Building Bazley's bound for ¹A′, ³A′ and ³A″ in LiHeH⁴⁺ (equilateral triangle, R = 0.8 bohr)

Two electrons move in the continuum around fixed nuclei: Li, He and H form an equilateral triangle of side R, where R = 0.8. In atomic units Ĥ = h₁ + h₂ + 1/r₁₂, with h = −∇²/2 − 3/r_Li − 2/r_He − 1/r_H. Energies omit the nuclear repulsion, 2/0.8 + 3/0.8 + 6/0.8 = 13.75. The point group is Cs, with Li at (0.35, 0, 0), He at (−0.40, 0.26, 0) and H at (−0.25, −0.52, 0). In each of the sectors ¹A′ (totally symmetric), ³A′ and ³A″ (transforming like z), the levels are E₀ ≤ E₁ ≤ …, with each multiplet counted once. Which configurations carry the lower bound on E₀?

Bounds are rounded outwards (lower ones down, upper ones up). Gaps and percentages come from the printed numbers.

The states of h below −0.85 are counted by the eigenvalues above 1 of its Birman–Schwinger kernel. Expanding that in 1950 Sturmians, with a bound on the rest, shows that eigenvalue number 31 is at most 0.942, so there are only 30: 20×a′ + 10×a″. Gaussian orbitals |i⟩ approximate those, and 6×a′ + 3×a″ more, marked °, allow for correlation. Bounds on their residuals prove h ≥ Σ eᵢ|i⟩⟨i| − 0.85(1 − P), where P projects on all 39. These are the main ones used below, with their radius about the centre of charge, their mean inverse distance from each kind of centre (which shows where they sit) and their e:

orbital | √⟨r²⟩ | ⟨1/r_Li⟩ | ⟨1/r_He⟩ | ⟨1/r_H⟩ | e
1a′ | 0.582 | 2.80 | 1.63 | 1.41 | −8.564
2a′ | 0.854 | 1.66 | 2.02 | 1.18 | −5.151
3a′ | 1.05 | 1.14 | 1.12 | 1.56 | −4.036
1a″ | 1.16 | 1.08 | 1.00 | 0.95 | −3.597
4a′ | 1.6 | 0.95 | 0.76 | 0.71 | −2.992
5a′ | 2.0 | 0.70 | 0.76 | 0.67 | −2.153
2a″ | 1.9 | 0.66 | 0.66 | 0.61 | −1.987
4a″ | 2.6 | 0.54 | 0.51 | 0.50 | −1.727
10a′ | 3.2 | 0.48 | 0.42 | 0.40 | −1.511
11a′ | 3.8 | 0.39 | 0.41 | 0.38 | −1.184
10a″ | 4.6 | 0.32 | 0.31 | 0.30 | −1.009
20a′ | 5.2 | 0.29 | 0.26 | 0.26 | −0.909
25a′° | 1.7 | 2.05 | 1.48 | 1.11 | −0.120
13a″° | 2.1 | 1.39 | 1.04 | 0.93 | −0.105
26a′° | 2.1 | 2.33 | 1.04 | 0.94 | 0.176

Without repulsion a configuration has its bare energy, the sum of its e. A state with an electron outside P is only known to lie above −8.564 − 0.85 = −9.414, a ceiling on every bound from these orbitals. Bazley's projection restores part of the repulsion: by Cauchy–Schwarz, 1/r₁₂ is at least the operator that is (Q r₁₂ Q)⁻¹ on a set Q of configurations and 0 elsewhere, so that replacement lowers every level. A bound is set either by an eigenvalue of the matrix inside Q or by something left outside. Q starts from the lowest configuration. Each later step adds the lowest one outside if that holds the bound down, and otherwise the one that gains most at that step. The first few give a certificate: with their bare energies D on a diagonal and a rounded matrix M ≥ Q r₁₂ Q, completing squares in D + M⁻¹ − x leaves as many negative ones as there are eigenvalues below x. That is done with the exact M⁻¹ and shown rounded, without terms under 0.0005, and rounding M and x can leave it a little below the table's row for the same configurations. The conclusions use each table's last row, and not these short certificates.

¹A′ has 26·27/2 (a′⊗a′) + 13·14/2 (a″⊗a″) = 442 configurations. From above, 256 correlated Gaussians give −15.3963, which leaves 1.7317 to recover from bare (1a′)².

added to Q | its bare energy | bound set by | E₀ ≥ | recovered
(1a′)² | −8.564 − 8.564 = −17.128 | Q's matrix | −15.741 | 80.1%
1a′ 4a′ | −8.564 − 2.992 = −11.556 | Q's matrix | −15.703 | 82.3%
(2a′)² | −5.151 − 5.151 = −10.302 | Q's matrix | −15.677 | 83.8%
1a′ 26a′° | −8.564 + 0.176 = −8.388 | Q's matrix | −15.655 | 85.1%
1a′ 10a′ | −8.564 − 1.511 = −10.075 | Q's matrix | −15.638 | 86.0%
1a′ 20a′ | −8.564 − 0.909 = −9.473 | Q's matrix | −15.619 | 87.1%
1a′ 2a′ | −8.564 − 5.151 = −13.715 | Q's matrix | −15.607 | 87.8%
all 442 |  | Q's matrix | −15.504 | 93.8%

For the first three, with x = −15.679:

rows of M | rows of M⁻¹, to four decimals | diagonal of D + M⁻¹ − x
0.722  −0.185  −0.135 | 1.4601  0.1660  0.1740 | 0.0111
−0.185  1.535  0.088 | 0.1660  0.6735  −0.0351 | 4.7965
−0.135  0.088  1.049 | 0.1740  −0.0351  0.9786 | 6.3556

The quadratic form is about 6.356(v₃ + 0.027v₁ − 0.006v₂)² + 4.796(v₂ + 0.035v₁)² + 0.0005v₁². Outside Q nothing is below 1a′ 2a′ at −13.715, so E₀ ≥ −15.679, against the table's −15.677.

³A′ has 26·25/2 (a′⊗a′) + 13·12/2 (a″⊗a″) = 403 configurations. From above, 256 correlated Gaussians give −12.6892, which leaves 1.0258 to recover from bare 1a′ 2a′.

added to Q | its bare energy | bound set by | E₀ ≥ | recovered
1a′ 2a′ | −8.564 − 5.151 = −13.715 | Q's matrix | −12.808 | 88.4%
2a′ 4a′ | −5.151 − 2.992 = −8.143 | Q's matrix | −12.795 | 89.7%
1a′ 5a′ | −8.564 − 2.153 = −10.717 | Q's matrix | −12.785 | 90.7%
1a′ 25a′° | −8.564 − 0.120 = −8.684 | Q's matrix | −12.778 | 91.3%
2a′ 26a′° | −5.151 + 0.176 = −4.975 | Q's matrix | −12.774 | 91.7%
2a′ 10a′ | −5.151 − 1.511 = −6.662 | Q's matrix | −12.769 | 92.2%
1a′ 11a′ | −8.564 − 1.184 = −9.748 | Q's matrix | −12.765 | 92.6%
all 403 |  | Q's matrix | −12.712 | 97.8%

For the first three, with x = −12.786:

rows of M | rows of M⁻¹, to four decimals | diagonal of D + M⁻¹ − x
1.103  −0.181  −0.176 | 0.9339  0.0909  0.0773 | 0.0049
−0.181  1.765  0.110 | 0.0909  0.5774  −0.0238 | 5.2204
−0.176  0.110  1.996 | 0.0773  −0.0238  0.5091 | 2.5781

The quadratic form is about 5.220(v₂ + 0.017v₁ − 0.005v₃)² + 2.578(v₃ + 0.030v₁)² + 0.0010v₁². Outside Q nothing is below 1a′ 3a′ at −12.600, so E₀ ≥ −12.786, against the table's −12.785.

³A″ has 26·13 (a′⊗a″) = 338 configurations. From above, 256 correlated Gaussians give −11.2611, which leaves 0.8999 to recover from bare 1a′ 1a″.

added to Q | its bare energy | bound set by | E₀ ≥ | recovered
1a′ 1a″ | −8.564 − 3.597 = −12.161 | Q's matrix | −11.365 | 88.5%
1a′ 4a″ | −8.564 − 1.727 = −10.291 | Q's matrix | −11.348 | 90.3%
1a″ 4a′ | −3.597 − 2.992 = −6.589 | Q's matrix | −11.339 | 91.3%
1a′ 13a″° | −8.564 − 0.105 = −8.669 | Q's matrix | −11.329 | 92.5%
1a′ 10a″ | −8.564 − 1.009 = −9.573 | Q's matrix | −11.319 | 93.6%
2a′ 2a″ | −5.151 − 1.987 = −7.138 | Q's matrix | −11.316 | 93.9%
1a″ 26a′° | −3.597 + 0.176 = −3.421 | Q's matrix | −11.314 | 94.1%
all 338 |  | Q's matrix | −11.278 | 98.1%

For the first three, with x = −11.34:

rows of M | rows of M⁻¹, to four decimals | diagonal of D + M⁻¹ − x
1.257  −0.302  −0.183 | 0.8301  0.0992  0.0739 | 0.0091
−0.302  2.490  0.051 | 0.0992  0.4137  −0.0015 | 1.4627
−0.183  0.051  1.987 | 0.0739  −0.0015  0.5101 | 5.2611

The quadratic form is about 5.261(v₃ + 0.014v₁)² + 1.463(v₂ + 0.068v₁)² + 0.0014v₁². Outside Q nothing is below 1a′ 2a″ at −10.551, so E₀ ≥ −11.34, against the table's −11.339.

Taking out of the full Q every configuration with an orbital of one symmetry lowers the bounds by:

orbitals | ¹A′ | ³A′ | ³A″
a′ | 1.624 (to bare (1a′)²) | 1.003 (to bare 1a′ 2a′) | 0.883 (to bare 1a′ 1a″)
a″ | 0.023 | 0.005 | 0.883 (to bare 1a′ 1a″)

The full bounds took 53 s. In the vector that attains each (uncertified), the slack comes from the projected repulsion and from replacing h by e. Those two parts reach from the unrounded bound up to that vector's own true energy, and so need not add up to the gap to the Gaussians' upper bound. That gap is also given relative to the ionization energy (the ion's ground energy, from a separate trial function, less this level's upper bound: −8.561 + 15.396 = 6.835 for ¹A′, −8.561 + 12.689 = 4.128 for ³A′, −8.561 + 11.261 = 2.700 for ³A″).

sector | leading weights | true − projected repulsion | ⟨h₁ + h₂⟩ − bare | gap
¹A′ | (1a′)² 0.988, 1a′ 2a′ 0.0042, 1a′ 4a′ 0.0033 | 1.6631 − 1.5553 = 0.1078 | 0.0112 | 0.1077 (1.6%)
³A′ | 1a′ 2a′ 0.994, 1a′ 5a′ 0.0019, 2a′ 4a′ 0.00062 | 0.9954 − 0.9807 = 0.0147 | 0.0104 | 0.0228 (0.55%)
³A″ | 1a′ 1a″ 0.985, 1a′ 4a″ 0.010, 1a′ 13a″° 0.0015 | 0.8596 − 0.8481 = 0.0115 | 0.0080 | 0.0169 (0.63%)